Classical spins with Kitaev and off-diagonal terms on the simple cubic lattice, with J₁, K₂ and Γ₂

The infinite simple cubic lattice consists of the integer points (x, y, z), with metric R² = x² + y² + z². Each site has a classical unit vector S in three dimensions, and each pair of class 1 has the energy J₁ S·S′ and each pair of class 2 has the energy K₂ S_γS′_γ − Γ₂ n_αn_β(S_αS′_β + S_βS′_α). For the separation (x, y, z) from S to S′, n is the shortest integer vector along it, γ is the axis on which n vanishes, and α, β are the axes on which n is not zero.

class | R² | example | pairs per site
1 | 1 | (0,0,0) to (1,0,0) | 3
2 | 2 | (0,0,0) to (1,1,0) | 6

Bound the ground-state energy per site, E₀, for (J₁, K₂, Γ₂) = (6, 2, −3), (−2, 2, −1), (−4, 2, 3) and (−5, −3, 1).

Decimal bounds are rounded outwards (lower ones down, upper ones up). Gaps come from the printed bounds.

The Luttinger–Tisza method relaxes |S| = 1 on every site to ⟨|S|²⟩ = 1 on average. The energy is then a quadratic form in Fourier modes, so E₀ ≥ min λ(k), where λ is the lowest eigenvalue of Λ = ½ Σ M e^(ik·r), summed over the separations r, with M the matrix of a bond S·MS′. Here k·r = ux + vy + wz. The nonzero upper entries are
Λ(x,x) = J₁(cos u + cos v + cos w) + 2K₂ cos v cos w
Λ(x,y) = 2Γ₂ sin u sin v
Λ(x,z) = 2Γ₂ sin u sin w
Λ(y,y) = J₁(cos u + cos v + cos w) + 2K₂ cos u cos w
Λ(y,z) = 2Γ₂ sin v sin w
Λ(z,z) = J₁(cos u + cos v + cos w) + 2K₂ cos u cos v

Symmetric points of the zone, with some exact eigenvalues, are:
k₁ = (0°, 0°, 0°): 3J₁ + 2K₂ (×3)
k₂ = (180°, 0°, 0°): J₁ − 2K₂ (×2), J₁ + 2K₂
k₃ = (180°, 180°, 0°): −J₁ − 2K₂ (×2), 2K₂ − J₁
k₄ = (180°, 180°, 180°): 2K₂ − 3J₁ (×3)

For (6, 2, −3), the largest singular value of M is 6 in class 1 and 3 in class 2, so term by term E₀ ≥ −3·6 − 6·3 = −36.
In floating point, λ = 22, 2, −10, −14 at the symmetric points. The least found is −17.0625, at k = (124.2°, 124.2°, 124.2°). A grid of N steps along each reciprocal period misses at most B(2π/N)²/8, where B sums bounds on Λ's second derivatives in those phases. With B = 54, the grids N = 8, 64, 8192 (refined only where needed, in interval arithmetic) have the least λ = −16.7279, −17.0617, −17.0625, and so prove E₀ ≥ −20.9, −17.127, −17.0626, in 0.5 s. The eigenvector there is linearly polarized.
Noncoplanar spins, optimized in the 27-site cell with periods (3,0,0), (0,3,0), (0,0,3) (directions not listed), have energies per site, coupling by coupling, of (−8.23795, 0.83513, −8.54477) and E ≤ −15.9475. So −17.0626 ≤ E₀ ≤ −15.9475. Relative to the size of the upper bound, the gaps were 126% (terms) and 7.0% (Luttinger–Tisza).

For (−2, 2, −1), the largest singular value of M is 2 in class 1 and 2 in class 2, so term by term E₀ ≥ −3·2 − 6·2 = −18.
Here λ = −2, −6, −2, 10 at the symmetric points. The least found is −6, at k₂. With B = 24, the grids N = 8, 64, 8192 each have the least λ = −6, and so prove E₀ ≥ −7.9, −6.029, −6.0001, in 0.4 s.
Collinear spins with periods (1,0,0), (0,1,0), (0,0,2), pointing along [−1,0,0] at (0,0,0); [1,0,0] at (0,0,1), have energies (−2, −4, 0) and E = −6. So −6.0001 ≤ E₀ ≤ −6. The gaps were 200% (terms) and 0.0017% (Luttinger–Tisza, all from the grid and rounding).

For (−4, 2, 3), the largest singular value of M is 4 in class 1 and 3 in class 2, so term by term E₀ ≥ −3·4 − 6·3 = −30.
Here λ = −8, −8, 0, 16 at the symmetric points. The least found is −32/3, at k = (70.5°, 70.5°, 0°). With B = 48, the grids N = 8, 64, 8192 have the least λ = −10, −10.6555, −32/3, and so prove E₀ ≥ −13.8, −10.714, −10.6667, in 1 s. The eigenvector there is linearly polarized.
Collinear spins with periods (1,0,0), (0,1,1), (0,2,−2), pointing along [0,1,1] at (0,0,0), (0,1,0); [0,−1,−1] at (0,0,1), (0,2,0), have energies (−4, 0, −6) and E = −10. So −10.6667 ≤ E₀ ≤ −10. The gaps were 200% (terms) and 6.7% (Luttinger–Tisza).

For (−5, −3, 1), the largest singular value of M is 5 in class 1 and 3 in class 2, so term by term E₀ ≥ −3·5 − 6·3 = −33.
Here λ = −21, −11, −1, 9 at the symmetric points. The least found is −21, at k₁. With B = 39, the grids N = 8, 64, 8192 each have the least λ = −21, and so prove E₀ ≥ −24.1, −21.047, −21.0001, in 0.1 s.
Parallel spins along (1,0,0) have energies (−15, −6, 0) and E = −21. So −21.0001 ≤ E₀ ≤ −21. The gaps were 57% (terms) and 0.00048% (Luttinger–Tisza, all from the grid and rounding).